A Bose mixture of 3 + 2 particles with masses 1 and 5

In the 3D continuum (ħ = 1), 3 bosons A of mass 1 and 2 bosons B of mass 5 attract through −g/r, with g = 3 for AA, 2 for BB and 1 for AB. Bound the lowest energy E at zero total momentum.

Final and intermediate bounds are rounded outwards (lower ones down, upper ones up). Gaps come from the printed bounds.

1. Sharing the kinetic energy. Give like pairs k = (pᵢ − pⱼ)/2, and unlike ones, with i in A, k = xpᵢ − ypⱼ, where x + y = 1. Each k is conjugate to its pair's separation, so if the kinetic energy is Σ ak², H is a sum of hydrogen atoms, each at least −g²/(4a). Let S and S′ be each species' sum of p², and ±Q its total momentum. Then Σ k² is (3S − Q²)/4 over AA, (2S′ − Q²)/4 over BB, and 2x²S + 3y²S′ + 2xyQ² over AB. Matching the kinetic energy fixes the three a. The best x below comes from a scan.
x = 5/6: (2/13)(3S − Q²)/4 + (2/13)(2S′ − Q²)/4 + (18/65)(25S/18 + S′/12 + 5Q²/18) = S/2 + S′/10,
so E ≥ −(3·3²/(2/13) + 2²/(2/13) + 6·1²/(18/65))/4 = −1339/24 ≥ −55.80.
x = 0.73: (79394/257645)(3S − Q²)/4 + (23098/257645)(2S′ − Q²)/4 + (13000/51529)(1.0658S + 0.2187S′ + 0.3942Q²) = S/2 + S′/10,
so E ≥ −(3·3²/(79394/257645) + 2²/(23098/257645) + 6·1²/(13000/51529))/4 ≥ −39.01.

2. Local energy. For ψ > 0, E is at least the least Hψ/ψ (Barta). Take a product of e^(−cr) over pairs, with c = μg and μ the reduced mass. Every 1/r cancels, each pair leaves −c²/(2μ), and each angle leaves −w cos θ, with w the product of the corner's two c over its mass. Maximize each triangle's three angles together. With unit vectors eᵢ along the opposite sides, taken round the triangle, Σ wᵢ cos θᵢ = w₁w₂w₃(Σ 1/wᵢ² − |Σ eᵢ/wᵢ|²)/2. Drop the square, unless one 1/w outweighs the other two: then the maximum is on a line, the two larger w less the smallest. Here c = 3/2 for AA, 5 for BB and 5/6 for AB, and the pairs leave −3·(9/4) − 5 − 6·(5/12) = −57/4.
One triangle AAA: w = 9/4, 9/4, 9/4 give at most 3·(9/4)/2 = 3.375
Six triangles AAB: w = 5/4, 5/4, 5/36 give at most 5/4 + 5/4 − 5/36 ≤ 2.362
Three triangles ABB: w = 25/36, 5/6, 5/6 give at most ((5/6)·(5/6)/(25/36) + (5/6)·(25/36)/(5/6) + (5/6)·(25/36)/(5/6))/2 ≤ 1.195
So E ≥ −57/4 − 3.375 − 6·2.362 − 3·1.195 ≥ −35.39.

3. Product states. Any state bounds E from above, by −V²/(4T) after the best dilation, where V is its attraction and T its kinetic energy less the centre of mass's. N particles of mass m add N(1/m − 1/13)⟨p²⟩/2 to T. Clouds from e^(−ar) and e^(−br) have ⟨1/r₁₂⟩ = ab(a² + 3ab + b²)/(a + b)³, which is 5a/8 at a = b. For e^(−ar²/2) and e^(−br²/2) it's 2√(ab/(π(a + b))). T is 18/13 of an A's ⟨p²⟩ plus 8/65 of a B's.
With A in e^(−5r) and B in e^(−11r), T = (18/13)·25 + (8/65)·121 = 3218/65 and V = 9·5·5/8 + 2·5·11/8 + 6·5·11·(5² + 3·5·11 + 11²)/16³ ≥ 66.931. So E ≤ −66.931²/(4·(3218/65)) ≤ −22.62.
With A in e^(−r²/2) and B in e^(−2r²), T = 1.5·(18/13 + (8/65)·4) = 183/65 and V = (2/√π)(9·√(1/2) + 2·√2 + 6·√0.8) ≥ 16.428. So E ≤ −16.428²/(4·(183/65)) ≤ −23.96.

Result: −35.39 ≤ E ≤ −23.96. Relative to the trial state's total binding, 23.96, the gaps are 133% (shared kinetic energy at x = 5/6), 62.8% (shared kinetic energy at x = 0.73) and 47.7% (local energy). Alone, each species' energy is at least −N²(N − 1)mg²/16 (Hall–Post), or −81/8 − 5 in all, so mixing gains at least 8.83.

Second case. 3 bosons A of mass 1 and 2 bosons B of mass 5 attract through −g/r, with g = 1 for AA, 1 for BB and 4 for AB.

1. Sharing the kinetic energy.
x = 5/6: (2/13)(3S − Q²)/4 + (2/13)(2S′ − Q²)/4 + (18/65)(25S/18 + S′/12 + 5Q²/18) = S/2 + S′/10,
so E ≥ −(3·1²/(2/13) + 1²/(2/13) + 6·4²/(18/65))/4 = −559/6 ≥ −93.2.

2. Local energy. Here c = 1/2 for AA, 5/2 for BB and 10/3 for AB, and the pairs leave −3·(1/4) − 5/4 − 6·(20/3) = −42.
One triangle AAA: w = 1/4, 1/4, 1/4 give at most 3·(1/4)/2 = 0.375
Six triangles AAB: w = 5/3, 5/3, 20/9 give at most ((20/9)·(5/3)/(5/3) + (20/9)·(5/3)/(5/3) + (5/3)·(5/3)/(20/9))/2 ≤ 2.848
Three triangles ABB: w = 100/9, 5/3, 5/3 give at most ((100/9)·(5/3)/(5/3) + (100/9)·(5/3)/(5/3) + (5/3)·(5/3)/(100/9))/2 ≤ 11.24
So E ≥ −42 − 0.375 − 6·2.848 − 3·11.24 ≥ −93.2.

3. Product states. T is 18/13 of an A's ⟨p²⟩ plus 8/65 of a B's.
With A in e^(−7r) and B in e^(−15r), T = (18/13)·49 + (8/65)·225 = 1242/13 and V = 3·5·7/8 + 5·15/8 + 24·7·15·(7² + 3·7·15 + 15²)/22³ ≥ 161.89. So E ≤ −161.89²/(4·(1242/13)) ≤ −68.5.
With A in e^(−r²) and B in e^(−7r²/2), T = 1.5·((18/13)·2 + (8/65)·7) = 354/65 and V = (2/√π)(3·√1 + √(7/2) + 24·√(14/9)) ≥ 39.272. So E ≤ −39.272²/(4·(354/65)) ≤ −70.7.

Result: −93.2 ≤ E ≤ −70.7. Relative to the trial state's total binding, 70.7, the gaps are 31.8% (shared kinetic energy at x = 5/6) and 31.8% (local energy). Alone, each species' energy is at least −N²(N − 1)mg²/16 (Hall–Post), or −9/8 − 5/4 in all, so mixing gains at least 68.3.

Third case. 3 bosons A of mass 1 and 2 bosons B of mass 5 attract through −g/r, with g = 1 for AA, 3 for BB and 1 for AB.

1. Sharing the kinetic energy.
x = 5/6: (2/13)(3S − Q²)/4 + (2/13)(2S′ − Q²)/4 + (18/65)(25S/18 + S′/12 + 5Q²/18) = S/2 + S′/10,
so E ≥ −(3·1²/(2/13) + 3²/(2/13) + 6·1²/(18/65))/4 = −299/12 ≥ −24.92.

2. Local energy. Here c = 1/2 for AA, 15/2 for BB and 5/6 for AB, and the pairs leave −3·(1/4) − 45/4 − 6·(5/12) = −29/2.
One triangle AAA: w = 1/4, 1/4, 1/4 give at most 3·(1/4)/2 = 0.375
Six triangles AAB: w = 5/12, 5/12, 5/36 give at most 5/12 + 5/12 − 5/36 ≤ 0.6945
Three triangles ABB: w = 25/36, 5/4, 5/4 give at most ((5/4)·(5/4)/(25/36) + (5/4)·(25/36)/(5/4) + (5/4)·(25/36)/(5/4))/2 ≤ 1.820
So E ≥ −29/2 − 0.375 − 6·0.6945 − 3·1.820 ≥ −24.51.

3. Product states. T is 18/13 of an A's ⟨p²⟩ plus 8/65 of a B's.
With A in e^(−2r) and B in e^(−7r), T = (18/13)·4 + (8/65)·49 = 752/65 and V = 3·5·2/8 + 3·5·7/8 + 6·2·7·(2² + 3·2·7 + 7²)/9³ ≥ 27.821. So E ≤ −27.821²/(4·(752/65)) ≤ −16.72.
With A in e^(−r²/2) and B in e^(−6r²), T = 1.5·(18/13 + (8/65)·12) = 279/65 and V = (2/√π)(3·√(1/2) + 3·√6 + 6·√(12/13)) ≥ 17.190. So E ≤ −17.190²/(4·(279/65)) ≤ −17.21.

Result: −24.51 ≤ E ≤ −17.21. Relative to the trial state's total binding, 17.21, the gaps are 44.8% (shared kinetic energy at x = 5/6) and 42.4% (local energy). Alone, each species' energy is at least −N²(N − 1)mg²/16 (Hall–Post), or −9/8 − 45/4 in all, so mixing gains at least 4.83.